Closed-form bounds for an acyclic C₁₄H₁₆ hydrocarbon in the Hubbard model

The molecule is C₁₄H₁₆, with the SMILES C=CC(=C)C=CC(C=C)=C(C=C)C=C. Its 14 carbons, numbered in that order, have one π orbital each, and the 13 bonds are 1–2–3–4, 5–6–7–8–9, 10–11–12, 13–14, 3–5, 7–10 and 10–13. The Hamiltonian is H = −t Σ hᵢⱼ + U Σ nᵢ↑nᵢ↓, where hᵢⱼ = Σσ (c†ᵢσ cⱼσ + h.c.) hops along a bond. Here t = 1 and U = 3, so energies are in units of t.

We bracket E₀, the lowest energy of this finite lattice model with 14 π electrons, from the bond graph and its spectrum. Working figures are rounded, while bounds come from interval arithmetic.

Bounds are rounded outwards (lower ones down, upper ones up), and working figures to the nearest. Gaps and percentages come from the printed bounds.

The graph is bipartite, with the seven atoms 1, 3, 6, 8, 10, 12 and 14 on one sublattice and seven on the other, so by Lieb's theorem the ground state has spin 0. Its adjacency matrix A has no zero eigenvalues, and the eigenvalues are ±x, where y = x² solves y⁷ − 13y⁶ + 63y⁵ − 144y⁴ + 164y³ − 90y² + 20y − 1 = 0. So x = 2.20187, 1.90035, 1.43895, 1 (twice), 0.63332 and 0.26225. Dropping the repulsion gives E₀ ≥ −2Σx ≥ −16.874.

Langer and Mattis's bound splits H − 10.5 by spin, into two copies of Tσ + 0.75Σsᵢ(nᵢσ − ½), where Tσ is one spin's hopping and sᵢ = 2nᵢ,−σ − 1 = ±1 is conserved. With s the diagonal matrix of those signs, each is at least −½tr√(A² + 0.5625 − 0.75(As + sA)). Changing sign on one sublattice reverses only the last term, so by concavity it can be dropped:
E₀ ≥ 10.5 − tr√(A² + 0.5625) ≈ 10.5 − 2(2.3261 + 2.0430 + 1.6227 + 2×1.2500 + 0.9816 + 0.7945) = −10.0358, and the certified bound is E₀ ≥ −10.036.

Counting closed walks avoids the eigenvalues. From tr A² = 26, Jensen's inequality gives E₀ ≥ 10.5 − 14√(13/7 + 0.5625) ≥ −11.278. The graph has 13 bonds, 15 two-bond paths, 17 three-bond paths and three three-armed stars, so tr A⁴ = 2×13 + 4×15 = 86 and tr A⁶ = 2×13 + 12×15 + 6×17 + 12×3 = 344. The Gauss rule with these moments of y = x² has nodes at the roots of 44y² − 215y + 129, 0.7004 and 4.1860, with weights 9.3539 and 4.6461. It can only overestimate √(y + 0.5625), whose fourth derivative is negative, so E₀ ≥ −10.137, which recovers 92% of the 1.242 that Jensen lost.

For upper bounds, let the two spins fill the negative levels of −A with opposite staggered potentials ±Δ. At Δ = 1, with ω = √(x² + Δ²), each eigenvalue ±x contributes −x²/ω to the hopping energy and Δ/ω to the total staggered moment.

x | eigenvalues | ω | x²/ω | Δ/ω
2.20187 | 2 | 2.4183 | 2.0048 | 0.4135
1.90035 | 2 | 2.1474 | 1.6817 | 0.4657
1.43895 | 2 | 1.7523 | 1.1816 | 0.5707
1.00000 | 4 | 1.4142 | 0.7071 | 0.7071
0.63332 | 2 | 1.1837 | 0.3388 | 0.8448
0.26225 | 2 | 1.0338 | 0.0665 | 0.9673

The hopping energy is −13.3752, and the moment per atom is m = 0.66803. Each atom's double occupancy is (1 − mᵢ²)/4, and uneven moments only lower the total, so this spin-density wave's repulsion is at most 10.5(1 − m²) ≈ 5.8142, and E₀ ≤ −7.561. A self-consistent unrestricted determinant reaches −7.640, with |n↑ − n↓| = 0.81 (4), 0.77 (1, 9, 12, 14), 0.64 (5), 0.63 (2, 6), 0.62 (8, 11, 13), 0.54 (10), 0.53 (7) and 0.51 (3) on the atoms in brackets.

The free determinant Φ can also be mixed with Σ(nᵢ↑ − ½)(nᵢ↓ − ½)Φ. Φ's bond orders pᵢⱼ = (sign A)ᵢⱼ are 0.912 (1–2), 0.403 (2–3), 0.790 (3–4), 0.451 (3–5), 0.777 (5–6), 0.493 (6–7), 0.445 (7–8), 0.617 (7–10), 0.885 (8–9), 0.458 (10–11) and 0.875 (11–12) up to symmetry. Before rounding, they have Σp⁴ = 3.7042 over all pairs and Σp³ = 4.5417 over bonds. By Wick's theorem the new state has norm² v = (14 + 2×3.7042)/16 = 1.3380, and lies (16.8735 + 2×4.5417)/(4v) = 4.8499 above Φ. This two-state mixture has about −6.3735 + 2.42495 − √(2.42495² + 9v), and gives E₀ ≤ −8.182.

A product of singlets puts the two-electron ground state on 1–2, 3–4, 5–6, 7–10, 8–9, 11–12 and 13–14 (1.5 − √6.25 = −1.0000 each). The other six bonds average to zero, so E₀ ≤ −7.000.

With the two-state mixture, −10.036 ≤ E₀ ≤ −8.182, a gap of 23% of that state's binding energy from separate atoms. Redoing the closed-form constructions at other U, with Δ retuned (to 0, the free determinant, for U ≤ 1), gives:

U | E₀ ≥ | ≤ spin-density wave | ≤ two-state mixture | ≤ product of singlets | gap to the best of these
0.5 | −15.262 | −15.123 | −15.191 | −12.358 | 0.47%
1 | −13.896 | −13.373 | −13.635 | −10.930 | 1.9%
2 | −11.708 | −9.989 | −10.800 | −8.652 | 8.4%
4 | −8.728 | −5.987 | −5.672 | −5.798 | 46%
8 | −5.569 | −3.178 | 3.986 | −3.304 | 69%
16 | −3.101 | −1.615 | 22.886 | −1.723 | 80%